Ground-state bootstrap of a soft mode with three components

On the whole of ℝ³, with ħ = 1, H = ½(p_x² + p_y² + p_z²) + V and
  V = −0.5(x² + y² + z²) + 0.25(x² + y² + z²)² + 0.5(x²y² + x²z² + y²z²) + 0.1(x² + y² + z²)³.
Bound the ground energy E₀ on both sides.

Bounds, including derived ones, are rounded outwards (lower ones down, upper ones up). Widths, growth factors and percentages come from the printed numbers, and keep two significant digits.

Expanded, V = 0.1x⁶ + 0.3x⁴y² + 0.3x⁴z² + 0.3x²y⁴ + 0.6x²y²z² + 0.3x²z⁴ + 0.1y⁶ + 0.3y⁴z² + 0.3y²z⁴ + 0.1z⁶ + 0.25x⁴ + x²y² + x²z² + 0.25y⁴ + y²z² + 0.25z⁴ − 0.5x² − 0.5y² − 0.5z². The ground state is invariant under z → −z, y → −y, x → −x, (y, z) → (z, y) and (x, y) → (y, x). The partial derivatives of V are
  V_x = 0.6x⁵ + 1.2x³y² + 1.2x³z² + 0.6xy⁴ + 1.2xy²z² + 0.6xz⁴ + x³ + 2xy² + 2xz² − x
  V_y = 0.6x⁴y + 1.2x²y³ + 1.2x²yz² + 0.6y⁵ + 1.2y³z² + 0.6yz⁴ + 2x²y + y³ + 2yz² − y
  V_z = 0.6x⁴z + 1.2x²y²z + 1.2x²z³ + 0.6y⁴z + 1.2y²z³ + 0.6z⁵ + 2x²z + 2y²z + z³ − z
Stationarity, ⟨[H, O]⟩ = 0, gives
  O = xp_x: ⟨p_x²⟩ = 0.6⟨x⁶⟩ + 1.2⟨x⁴y²⟩ + 1.2⟨x⁴z²⟩ + 0.6⟨x²y⁴⟩ + 1.2⟨x²y²z²⟩ + 0.6⟨x²z⁴⟩ + ⟨x⁴⟩ + 2⟨x²y²⟩ + 2⟨x²z²⟩ − ⟨x²⟩
So E₀ = ⟨ε⟩, with ε = 0.4x⁶ + 1.2x⁴y² + 1.2x⁴z² + 1.2x²y⁴ + 2.4x²y²z² + 1.2x²z⁴ + 0.4y⁶ + 1.2y⁴z² + 1.2y²z⁴ + 0.4z⁶ + 0.75x⁴ + 3x²y² + 3x²z² + 0.75y⁴ + 3y²z² + 0.75z⁴ − x² − y² − z².

Every state has ⟨O†O⟩ ≥ 0, and the ground state also has ⟨O†[H, O]⟩ ≥ 0, as O cannot lower its energy. For O = ∂_x + W, with a polynomial W, these are ⟨P⟩ ≥ 0 and ⟨N⟩ ≥ 0, where
  P = xV_x + W² − W_x, N = ½V_xx − 2WV_x + 0.5|∇W|², and likewise in the other variables.

From above:
  O = ∂_x + 2.6x: N₁ = −3.12x⁶ − 6.24x⁴y² − 6.24x⁴z² − 3.12x²y⁴ − 6.24x²y²z² − 3.12x²z⁴ − 3.7x⁴ − 8.6x²y² − 8.6x²z² + 0.3y⁴ + 0.6y²z² + 0.3z⁴ + 6.7x² + y² + z² + 2.88
  O = ∂_y + 2.6y: N₂ = −3.12x⁴y² − 6.24x²y⁴ − 6.24x²y²z² − 3.12y⁶ − 6.24y⁴z² − 3.12y²z⁴ + 0.3x⁴ − 8.6x²y² + 0.6x²z² − 3.7y⁴ − 8.6y²z² + 0.3z⁴ + x² + 6.7y² + z² + 2.88
  O = ∂_z + 2.6z: N₃ = −3.12x⁴z² − 6.24x²y²z² − 6.24x²z⁴ − 3.12y⁴z² − 6.24y²z⁴ − 3.12z⁶ + 0.3x⁴ + 0.6x²y² − 8.6x²z² + 0.3y⁴ − 8.6y²z² − 3.7z⁴ + x² + y² + 6.7z² + 2.88
  −ε − 0.2N₁ − 0.2N₂ − 0.2N₃ = 0.224x⁶ + 0.672x⁴y² + 0.672x⁴z² + 0.672x²y⁴ + 1.344x²y²z² + 0.672x²z⁴ + 0.224y⁶ + 0.672y⁴z² + 0.672y²z⁴ + 0.224z⁶ − 0.13x⁴ + 0.32x²y² + 0.32x²z² − 0.13y⁴ + 0.32y²z² − 0.13z⁴ − 0.74x² − 0.74y² − 0.74z² − 1.728
This equals −2.45 + Σ vᵀGv, where the positive pivots of G's Gaussian elimination show that it is a sum of squares:
  v = (z², y², x², 1), G = [0.435, 0.433, 0.433, −0.5494; 0.433, 0.435, 0.433, −0.5494; 0.433, 0.433, 0.435, −0.5494; −0.5494, −0.5494, −0.5494, 0.722], pivots ≈ 0.44, 0.0040, 0.0030, 0.026
  v = (xz², xy², x³, x), G = [0.4618, 0.224, 0.1051, −0.1365; 0.224, 0.4618, 0.1051, −0.1365; 0.1051, 0.1051, 0.224, −0.2825; −0.1365, −0.1365, −0.2825, 0.3588], pivots ≈ 0.46, 0.35, 0.19, 0.0025
  v = (yz², y³, x²y, y), G = [0.4618, 0.1051, 0.224, −0.1365; 0.1051, 0.224, 0.1051, −0.2825; 0.224, 0.1051, 0.4618, −0.1365; −0.1365, −0.2825, −0.1365, 0.3588], pivots ≈ 0.46, 0.20, 0.34, 0.0025
  v = (z³, y²z, x²z, z), G = [0.224, 0.1051, 0.1051, −0.2825; 0.1051, 0.4618, 0.224, −0.1365; 0.1051, 0.224, 0.4618, −0.1365; −0.2825, −0.1365, −0.1365, 0.3588], pivots ≈ 0.22, 0.41, 0.34, 0.0025
Hence E₀ ≤ 2.45.

Give weight 1 to x, y and z and weight 3 to each momentum. Both conditions, for all O up to a total weight, and stationarity, for products of two such O, form a semidefinite program in the moments. Its least and greatest ⟨H⟩ bound E₀, and its duals are checked exactly. The width between the bounds is relative to the zero-point energy, E₀ − min V ≈ 1.67.

constraints | free moments | lower | upper | width | seconds
⟨V⟩ with position moments only | 6 | −0.1933 | none | — | 0.05
weight 3, without ⟨O†[H, O]⟩ ≥ 0 | 6 | 1.453 | none | — | 0.07
weight 3 (23 operators) | 8 | 1.453 | 2.06 | 0.36 | 0.09
weight 4 (47 operators) | 16 | 1.4714 | 1.4841 | 0.0076 | 0.2
weight 5 (86 operators) | 26 | 1.48050 | 1.48107 | 3.4×10⁻⁴ | 0.5
weight 6 (150 operators) | 40 | 1.480804 | 1.4808254 | 1.3×10⁻⁵ | 1
weight 7 (249 operators) | 61 | 1.48081717 | 1.48081721 | 2.4×10⁻⁸ | 3

Trial states give E₀ ≤ 1.518 (Hartree product) and E₀ ≤ 1.48081719 (24 oscillator states a variable). The bootstrap's upper bound passes the first at weight 4.

With constraints left out at weight 5, each bound's distance from the opposite end of the best interval, [1.48081717, 1.48081719], grows by the factor in brackets:

restriction | lower | upper
no O above weight 3 mixes variables | 1.4737 (×22) | 1.82 (×1300)
no O above weight 3 mixes three variables | 1.48034 (×1.5) | 1.48150 (×2.7)
⟨O†O⟩ only without momenta | 0.82 (×2100) | 1.61 (×510)
⟨O†[H, O]⟩ ≥ 0 only to weight 4, stationarity kept | 1.48050 (×1.0) | 1.4827 (×7.4)
⟨O†O⟩ only to weight 4 | 1.4736 (×23) | 1.4826 (×7.1)

The same constraints bound other means. The further columns are uncertified.

mean of | certified at weight 5 | a loose optimum at weight 3, without ⟨O†[H, O]⟩ ≥ 0 | Hartree product state
x² | [0.31761, 0.31812] | 0.35 | 0.31
x²y² | [0.08907, 0.08957] | 0.055 | 0.094
x⁴ | [0.2764, 0.2777] | 0.33 | 0.25
p_x² | [0.81974, 0.82041] | 0.83 | 0.83

O = x − 0.06x³ − 0.08xy² − 0.08xz² has zero mean, ⟨O[H, O]⟩ ≤ 0.4038 and ⟨O²⟩ ≥ 0.2596, so E₁ − E₀ ≤ 1.556 (diagonalization gives 1.552). The variance of x is at least 0.317, so the dipole sum rule makes its polarizability at least 4 × 0.317² ≥ 0.401. A Gaussian with variances 0.29, 0.29 and 0.29 gives E₀ ≤ 1.5558, above the best upper bound by 4.5% of the zero-point energy.